11 repelling beads joined by 15 springs

Classical beads a to k move in three dimensions. Each of the springs ab, ak, bc, bh, cd, cf, ck, de, dg, ef, eh, ej, fg, hi, ij has the energy r²/2, and each of the 55 pairs of beads adds 1/r, r being their distance. Springs can cross. Enclose the lowest energy E₀.

Bounds are rounded outwards (lower ones down, upper ones up), the best c down, and energies in other dimensions up. Gaps come from the printed bounds.

For any w > 0, 1/r ≥ m(w) − wr²/2 with m = (3/2)w^(1/3), and equality at w = 1/r³. Giving each pair a weight w leaves Σ m(w) plus a quadratic form in the positions, with the matrix Ω = L − L(w), where L is the springs' graph Laplacian and L(w) that of the weights. So Ω ⪰ 0 proves E₀ ≥ Σ m(w).

Equal weights. The degrees are 2, 3, 4, 3, 4, 3, 2, 3, 2, 2, 2, and det(λ − L) = λ(λ − 2)(λ − 3)(λ² − 4λ + 2)(λ² − 8λ + 14)(λ⁴ − 13λ³ + 56λ² − 92λ + 44). Its lowest nonzero root, 0.5858, must cover the eigenvalue 11w of L(w), so w = 0.05325 (rounded down) and E₀ ≥ 31.03.

Paths. There are 15, 20, 15, 5 pairs at graph distances D = 1, 2, 3, 4. Try w = c/D³. By Cauchy–Schwarz a pair's r² is at most D times the sum of r² along a shortest path, so it loads each spring there by c/D², shared equally among such paths. The loads, divided by c, are
bh: 1 + 4/4 + 5/9 + 2/16 = 2.6806
bc eh: 1 + 4/4 + (7/2)/9 + 1/16 = 2.4514
ck ej: 1 + 3/4 + (7/2)/9 + 2/16 = 2.2639
cd cf de ef: 1 + (10/3)/4 + 3/9 + 1/16 = 2.2292
ab hi: 1 + 2/4 + (7/2)/9 + 2/16 = 2.0139
dg fg: 1 + (4/3)/4 + 2/9 + 1/16 = 1.6181
ak ij: 1 + 1/4 + (3/2)/9 + 1/16 = 1.4792
Loads up to 1 keep Ω ⪰ 0, so c ≈ 0.3731. The unrounded c gives m ≈ 1.0798, 0.5399, 0.3599, 0.2700 and E₀ ≥ 33.74. Testing Ω directly allows c = 0.511, for 37.47.

Free weights. E is convex in the Gram matrix of the beads, so its minimum in 10 dimensions is easy to find, and its unrounded distances give the best w, here rounded down.
pairs | D | r | w | m
ab hi | 1 | 1.293 | 0.462 | 1.1596
ak ij | 1 | 1.128 | 0.695 | 1.3287
bc eh | 1 | 1.396 | 0.367 | 1.0739
bh | 1 | 1.492 | 0.3 | 1.0041
cd cf de ef | 1 | 1.391 | 0.371 | 1.0778
ck ej | 1 | 1.396 | 0.367 | 1.0739
dg fg | 1 | 1.184 | 0.603 | 1.2673
ac ei | 2 | 1.958 | 0.133 | 0.7657
ah bi | 2 | 2.768 | 0.0471 | 0.5417
bd bf dh fh | 2 | 2.383 | 0.0739 | 0.6295
be ch | 2 | 2.204 | 0.0934 | 0.6806
bk hj | 2 | 1.712 | 0.199 | 0.8757
ce | 2 | 1.948 | 0.135 | 0.7695
cg eg | 2 | 2.090 | 0.109 | 0.7165
df | 2 | 1.141 | 0.672 | 1.3139
dj dk fj fk | 2 | 2.699 | 0.0508 | 0.5555
ad af di fi | 3 | 3.238 | 0.0294 | 0.4630
ae ci | 3 | 3.414 | 0.0251 | 0.4392
ai | 3 | 4.014 | 0.0154 | 0.3732
bg gh | 3 | 3.312 | 0.0275 | 0.4528
bj hk | 3 | 3.107 | 0.0333 | 0.4826
cj ek | 3 | 3.275 | 0.0284 | 0.4576
gj gk | 3 | 3.299 | 0.0278 | 0.4544
ag gi | 4 | 4.046 | 0.0151 | 0.3708
aj ik | 4 | 4.399 | 0.0117 | 0.3405
jk | 4 | 4.504 | 0.0109 | 0.3326
Ω has the diagonal 0.537, 1.323, 2, 0.675, 2, 0.675, 0.435, 1.323, 0.537, 0.525, 0.525, and exact elimination finds only the positive pivots 0.537, 0.784, 1.65, 0.462, 1.24, 0.006, 0.04, 0.543, 0.01, 0.001. So E₀ ≥ 39.659. Weights of 14 digits (<0.01 s) give 39.678840, and with the best of 150 descents in 3D,
39.678840 ≤ E₀ ≤ 39.678841.

Relative to the upper bound, the gap is 22% with equal weights, 15% with paths, 5.6% with the best c and under 0.0001% with free weights. The relaxed optimum spans 3 dimensions (numerically), with Σx² = 21.2, 13.4, 0.651 along its principal axes. The best energies found in 1D (54.2546) and in 2D (40.0619) obey the same bound.